Density-matrix bounds for triplet MgN⁺ as its bond stretches, (4e, 7o)

The bond length is set to r = 1.8, 2.1, 2.5, 3, 3.6, 4.2 and 5.2 Å. At each point H is the Coulomb Hamiltonian of 4 electrons in the 7 natural orbitals of a ³A₂ CASSCF/def2-SVP solution, with 7 inner orbitals (5 a₁, 1 b₁, 1 b₂) kept full. This finite model is defined by its integrals in double precision, and its lower bounds say nothing about the continuum.

Orbitals at 2.1 Å (C2v labels; main atomic weights; outer means beyond the valence shells):
1 (a₁): σ; N 2p 62%, Mg 3s 34%
2 (b₁), 3 (b₂): N 2pπ
4 (a₁): σ*; Mg 3s 59%, N 2p 36%
5 (b₁), 6 (b₂): outer N pπ
7 (a₁): outer N pσ

E(r) is H's lowest triplet eigenvalue, in millihartree (mEh) from −253.565 hartree. The correlation energy will mean its depth below Φ, the high-spin determinant of these orbitals with most weight in that state. How do the lower bounds hold up along this path, and what do they prove about its shape?

Energy bounds are rounded outwards (lower ones down, upper ones up). The gaps and percentages that follow come from the printed numbers, and are rounded up where marked ≤.

⟨H⟩ is linear in the one- and two-electron density matrices (the moments), so its minimum under conditions that every state obeys is a lower bound, here certified in interval arithmetic. The minimizing moments are called the optimum. With annihilators a, occupations n = a†a and their total N, ⟨B†B⟩ ≥ 0 for any linear combination B of monomials aa (D), a†a† (Q) or a†a (G). For aaa (T1) or a†aa (T2), the three-electron terms cancel in ⟨B†B + BB†⟩ ≥ 0. With S_z = S = 1, the sum rules are ⟨X(N↑ − 3)⟩ = ⟨X(N↓ − 1)⟩ = ⟨XS₊⟩ = 0 for X = 1 or a†a.

Full CI gives the trial state Ψ (³A₂), which is numerically exact, so the gaps below are the lower bounds' own slack.
r | natural occupations | weight of Φ | correlation energy | E ≤
1.8 Å | 1.86 0.99 0.99 0.14 0.01 0.01 0.00 | 0.90 | 63.2 | −57.168
2.1 Å | 1.72 0.99 0.99 0.27 0.01 0.01 0.00 | 0.81 | 83.1 | −83.355
2.5 Å | 1.50 1.00 1.00 0.49 0.00 0.00 0.00 | 0.65 | 114 | −84.047
3 Å | 1.29 1.00 1.00 0.70 0.00 0.00 0.00 | 0.51 | 150 | −78.300
3.6 Å | 1.14 1.00 1.00 0.85 0.00 0.00 0.00 | 0.41 | 188 | −74.464
4.2 Å | 1.06 1.00 1.00 0.93 0.00 0.00 0.00 | 0.37 | 216 | −72.895
5.2 Å | 1.01 1.00 1.00 0.98 0.00 0.00 0.00 | 0.34 | 236 | −71.828
At 3 Å, 3.6 Å, 4.2 Å and 5.2 Å, Φ is a poor reference. It may lie well above the Hartree–Fock determinant, which would make the relative gaps there look smaller.

Lower bounds, with each gap as a share of the correlation energy:
r | DQ | DQG | DQG+T1 | DQG+T1+T2
1.8 Å | −163.3 (168%) | −58.452 (2.0%) | −58.317 (1.8%) | −57.192 (0.038%)
2.1 Å | −187.8 (126%) | −84.714 (1.6%) | −84.617 (1.5%) | −83.390 (0.042%)
2.5 Å | −183.6 (87%) | −85.106 (0.93%) | −85.005 (0.84%) | −84.060 (0.011%)
3 Å | −176.6 (66%) | −79.066 (0.51%) | −78.926 (0.42%) | −78.309 (0.0060%)
3.6 Å | −171.9 (52%) | −75.011 (0.29%) | −74.872 (0.22%) | −74.468 (0.0021%)
4.2 Å | −168.7 (44%) | −73.359 (0.21%) | −73.220 (0.15%) | −72.897 (≤ 0.00093%)
5.2 Å | −165.3 (40%) | −72.248 (0.18%) | −72.097 (0.11%) | −71.829 (≤ 0.00043%)
mean seconds | 0.2 | 0.3 | 0.6 | 4.0

Next is the DQG optimum, uncertified. An eigenvalue is the least value of a condition's mean square over B with coefficients of norm 1 (– if above −10⁻⁵).
r | DQG gap | largest difference from Ψ's occupations | T1 eigenvalue | T2 eigenvalue | gap closed by T1
1.8 Å | 1.284 | 0.0065 | −0.00041 | −0.0011 | 11%
2.1 Å | 1.359 | 0.0036 | −0.00068 | −0.0015 | 7.1%
2.5 Å | 1.059 | 0.0007 | −0.00057 | −0.0018 | 9.5%
3 Å | 0.766 | 0.0029 | −0.00073 | −0.0020 | 18%
3.6 Å | 0.547 | 0.0023 | −0.00083 | −0.0018 | 25%
4.2 Å | 0.464 | 0.0011 | −0.00079 | −0.0016 | 30%
5.2 Å | 0.420 | 0.0003 | −0.00069 | −0.0014 | 36%

At 2.1 Å, where the DQG gap is largest in mEh, Ψ has the leading weights |2110000⟩ 0.805, |1111000⟩ 0.101, |0112000⟩ 0.081 (digits are occupations of that point's natural orbitals, in order). The DQG optimum violates T1, for example on orbitals 2, 3 [N 2pπ] and 6 [outer N pπ]. For B = a₆↑a₃↑a₂↑ (braces are anticommutators), {B†, B} = n₂↑n₃↑n₆↑ + (1−n₂↑)(1−n₃↑)(1−n₆↑) = 1 − n₂↑ − n₃↑ − n₆↑ + n₂↑n₃↑ + n₂↑n₆↑ + n₃↑n₆↑ has the mean 0.00021 in Ψ, but −0.00012 in that optimum. Alone, this inequality gives E ≥ −84.709, closing 0.4% of the gap.

That optimum also violates T2, for example on orbitals 1 [σ], 2 [N 2pπ] and 5 [outer N pπ]. For B = a†₁↓a₅↑a₂↑, {B†, B} = (1−n₁↓)n₂↑n₅↑ + n₁↓(1−n₂↑)(1−n₅↑) = n₁↓ − n₁↓n₂↑ − n₁↓n₅↑ + n₂↑n₅↑ has the mean 0.00012 in Ψ, but −0.00013 in that optimum. Alone, this inequality gains next to nothing.

At 5.2 Å, Ψ has the leading weights |1111000⟩ 0.339, |2110000⟩ 0.335, |0112000⟩ 0.320. The DQG optimum violates T1, for example on orbitals 2, 3 [N 2pπ] and 6, 7 [outer N pπ]. Take B₁ = a₇↑a₆↑a₃↓ and B₂ = a₃↓a₃↑a₂↑.
rounded mean of | Ψ | DQG
{B₁†, B₁} = n₃↓n₆↑n₇↑ + (1−n₃↓)(1−n₆↑)(1−n₇↑) = 1 − n₃↓ − n₆↑ − n₇↑ + n₃↓n₆↑ + n₃↓n₇↑ + n₆↑n₇↑ | 0.9124 | 0.9125
{B₂†, B₂} = n₂↑n₃↑n₃↓ + (1−n₂↑)(1−n₃↑)(1−n₃↓) | 0.0018 | 0.0009
{B₁†, B₂} = [n₃↓ + (1−n₃↓)]a†₆↑a†₇↑a₃↑a₂↑ = a†₆↑a†₇↑a₃↑a₂↑ | 0.0335 | 0.0359
In the last column the cross term's size exceeds the Cauchy–Schwarz limit √(0.9125×0.0009) = 0.0287. For B = B₁ − 19B₂, ⟨B†B + BB†⟩ = 0.9125 + 361×0.0009 − 38×0.0359 = −0.1268, against 0.2892 in Ψ. Alone, this 2×2 block gains next to nothing.

One point's lower bound and another's upper bound enclose E(5.2 Å) − E(2.5 Å), which the trial energies put at 12.219.
conditions | at least | at most | width over that
DQG | −72.248 − (−84.047) = 11.799 | −71.828 − (−85.106) = 13.278 | 12%
DQG+T1 | −72.097 − (−84.047) = 11.95 | −71.828 − (−85.005) = 13.177 | 10%
DQG+T1+T2 | −71.829 − (−84.047) = 12.218 | −71.828 − (−84.060) = 12.232 | 0.11%
DQG+T1+T2 proves that 2.5 Å is the lowest of these points in this orbital space, whereas DQG+T1 cannot rule out 2.1 Å. That order need not hold for the real molecule.